Two-mode Dicke model of 50 + 1 qubits with a diamagnetic term and a direct dipole coupling

Qubits with Pauli matrices X, Y, Z form groups of N = 50 and 1, and Σₛ sums over group s. They couple to two untruncated modes through q = a + a†, q′ = b + b† and yₛ = ΣₛXᵢ/√Nₛ. In units of a's quantum,
H = a†a + 4b†b + 0.25Σ₁Zᵢ + Σ₂Zᵢ + 0.25q² + 0.2qy₁ + 0.5qy₂ + 0.25q′y₂ − 0.1y₁².
Enclose the ground energy E over all spin sectors, and ⟨q²⟩.

Bounds are rounded outwards (lower ones down, upper ones up), and product states' energies are rounded up. Gaps come from the printed numbers.

With |A|² = A†A, a†a = |a − a†|²/4 + q²/4 − 1/2, so the commuting coordinates x = (q, q′, y₁, y₂) have the potential xᵀKx/4, with K = [2, 0, 0.4, 1; 0, 4, 0, 0.5; 0.4, 0, −0.4, 0; 1, 0.5, 0, 0]. The qubits' splittings are Δ = 0.5, 2. If each group were an oscillator (Holstein–Primakoff), the squared frequencies would be the eigenvalues of diag(1, 4, 0.5, 2)(K + diag(0, 0, 0.5, 2)), so z⁴ − 22.05z³ + 101.02z² − 95.4z − 0.36 = 0 and z ≈ −0.00376, 1.29, 4.60, 16.2. A negative root means that ⟨X⟩ = 0 is unstable at large N, so there is no estimate. A product state with ⟨X⟩ = 0, 0, and each mode in its best Gaussian state, gives E ≤ −13.3928. Ritz's method on 15872 permutation-symmetric states about it gives E ≤ −13.5498, a gain of C ≈ 0.157.

From below, subtract |A|²/4 for one operator A on each mode and each qubit, as if the ground state were a Gaussian in x.
For a: A = (a − a†) + 1.34q − 0.008q′ + 0.285y₁ + 0.313y₂. Its commutator leaves (1.34 − 1)/2 = 0.17.
For b: A = 2(b − b†) − 0.016q + 1.996q′ + 0.004y₁ + 0.171y₂. Its commutator leaves (3.992 − 4)/2 = −0.004.
For a qubit of group 1: A = −icY + 0.728(X − y₁/√50) + (0.193q + 0.001q′ + 0.207y₁ − 0.03y₂)/√50. Its own X has the weight 0.728 + (0.207 − 0.728)/50 = 0.71758, so c = 0.5/0.71758 ≈ 0.696786 makes the commutator supply 0.25Z. In the sum over the group, Σ(X − y/√N)² = N − y² and its cross terms cancel, so the group costs 50(c² + 0.728²)/4 ≤ 12.6937.
For the single qubit: A = −icY + 0.403q + 0.11q′ − 0.057y₁ + 1.458y₂, with c = 2/1.458. Adding 1.503²(y₂² − 1)/4 = 0 makes its cost (c² + 1.503²)/4 ≤ 1.0352.
Let W's rows be the linear forms in x that end each A. What is left of K is
K + diag(0, 0, 0.728², 1.503²) − WᵀW = [0.004486, −0.001867, 0.001184, 0.001532; −0.001867, 0.003819, 0.000359, 0.000838; 0.001184, 0.000359, 0.002645, −0.000573; 0.001532, 0.000838, −0.000573, 0.005135].
That is positive semidefinite, with the nonzero pivots 0.0045, 0.0030, 0.0021, 0.0030, so E ≥ 0.17 − 0.004 − 12.6937 − 1.0352 = −13.5629.

With more digits, and with parts of W left out:
restriction | lower bound | gap/C | time
no x in the modes' A (adiabatic) | −16.136 | 16 | 20 ms
W diagonal | −14.634 | 6.9 | 10 ms
no q or q′ in the qubits' A | −13.638 | 0.56 | 20 ms
no y in the modes' A | −13.850 | 1.9 | 20 ms
no restriction | −13.5577 | 0.050 | 20 ms

Re-optimized squares give H + 0.05q² ≥ −13.5092 and H − 0.05q² ≥ −13.6142. Subtracting E ≤ −13.5498 and dividing shows 0.812 ≤ ⟨q²⟩ ≤ 1.288 in the ground state, where a's vacuum has 1.

With one thing changed, and C taken afresh in each row:
change | product state's ⟨X⟩ | its energy | oscillator estimate | E | gap/C
mode–qubit couplings × 0.25 | 0, 0 | −13.39289 | −13.43748 | [−13.43458, −13.43415] | 0.010
× 0.5 | 0, 0 | −13.39289 | −13.45791 | [−13.45402, −13.45333] | 0.011
× 0.75 | 0, 0 | −13.3928 | −13.4981 | [−13.4905, −13.4886] | 0.020
× 1.5 | 0.646, 0.842 | −14.047 | unstable | [−14.230, −14.120] | 1.5
× 2 | 0.807, 0.958 | −16.060 | unstable | [−16.204, −16.094] | 3.2
each N × 4 | 0.146, 0.142 | −53.8960 | unstable | [−54.0843, −54.0749] | 0.053
each N × 20 | 0.165, 0.159 | −269.918 | unstable | [−270.120, −270.093] | 0.15